The spin of six strongly repelling electrons on a seven-site cluster with 11 bonds

The seven sites have one orbital each, and the 11 bonds are 1–2–…–7, 1–5, 1–6, 2–5, 3–5 and 4–7. The Hamiltonian is H = −t Σ hᵢⱼ + U Σ nᵢ↑nᵢ↓, where hᵢⱼ = Σσ (c†ᵢσ cⱼσ + h.c.) hops along a bond. Here t = 1, so energies are in units of t.

This finite Hubbard model holds six electrons, and E(S) is its lowest energy with total spin S. Which spin does the ground state have at large U, and from which U on can that be proved?

Each U that suffices for the proof is rounded up, as are bounds marked ≤. Ratios come from the printed numbers.

The one-electron levels are −3.34587, −1.06297, −1, 0.66052, 1, 1.54701 and 2.20130. The fully polarized state fills the lowest six, for an energy of −2.2013 at any U. There is one hole, and the product of the matrix elements −t is negative around the loop through sites 1, 2 and 5, so Nagaoka's sign condition fails. Let T be the hopping, P project on states with no doubly occupied site, and Q = 1 − P. At U = ∞ only PTP is left.

S | multiplets in P | in Q | lowest of T | lowest of PTP
0 | 35 | 455 | −10.8177 | −2.89650
1 | 63 | 525 | −9.1572 | −2.92185
2 | 35 | 105 | −7.0942 | −2.75498
3 | 7 | 0 | −2.2013 | −2.20130

The triplet wins at U = ∞, and since that state feels no repulsion, its energy E* ≈ −2.92185 is an upper bound at every U. For another spin, let γ be the height of PTP above E*, and κ the depth of T below E*, so that Q(H − E*)Q ≥ U − κ. With B = QTP, the Schur complement shows that this spin lies above E* once U > κ + ‖B(PTP − E*)⁻¹B†‖, and more crudely once U > κ + ‖B‖²/γ. For S = 0 the crude value is about 7.8959 + 24.73/0.02535. Keeping all of QHQ gives the exact U at which the spin passes E*. Each value is rounded up and verified (0.2 s in all), and covers every larger U. S = 3 has no states in Q, and stays above E*.

S | κ | γ | ‖B‖² | U that suffices: crude | with the resolvent | with all of QHQ
0 | 7.8959 | 0.02535 | 24.73 | 984 | 896 | 887
2 | 4.1724 | 0.16687 | 14.87 | 93.3 | 88.4 | 83.1

So the ground state is a triplet for every U ≥ 887. The crude test asks for 1.11 times that, and the resolvent for 1.01 times. The triplet's own energy is lower at finite U, and an upper bound found at one U holds for all smaller U. Using it in place of E* extends the proof a step at a time.

from U | E(1) ≤ | first other spin to reach it | proved down to U
887 | −2.9439 | 0 | 475
475 | −2.9631 | 0 | 338
338 | −2.9798 | 0 | 271
271 | −2.9941 | 0 | 231
231 | −3.0067 | 0 | 205
205 | −3.0174 | 0 | 187
187 | −3.0266 | 0 | 174
174 | −3.0344 | 0 | 164

Together these prove S = 1 for all U ≥ 164, where we stop. Uncertified values of E(S) − E*, for the spins that depend on U, are:

U | S = 0 | S = 1 | S = 2
10 | −2.056 | −1.771 | −1.069
20 | −1.080 | −0.951 | −0.498
50 | −0.426 | −0.390 | −0.108
100 | −0.200 | −0.196 | 0.028
200 | −0.087 | −0.098 | 0.097
500 | −0.020 | −0.039 | 0.139
1000 | 0.003 | −0.020 | 0.153

Other electron numbers N < 7 go the same way.

N | E* | other S | κ | γ | ‖B‖² | U with the resolvent | with all of QHQ
2 | −5.4548 (S = 0) | 1 | −1.0460 | 1.0460 | 0.00 | 0 | 0
3 | −5.9003 (S = 1/2) | 3/2 | −0.4915 | 0.4915 | 0.00 | 0 | 0
4 | −5.8964 (S = 1) | 0 | 2.9213 | 0.4716 | 21.16 | 33 | 26.7
4 | the same | 2 | −1.1481 | 1.1481 | 0.00 | 0 | 0
5 | −4.6936 (S = 1/2) | 3/2 | 3.4006 | 0.2448 | 15.73 | 62.1 | 56.7
5 | the same | 5/2 | −0.9453 | 0.9453 | 0.00 | 0 | 0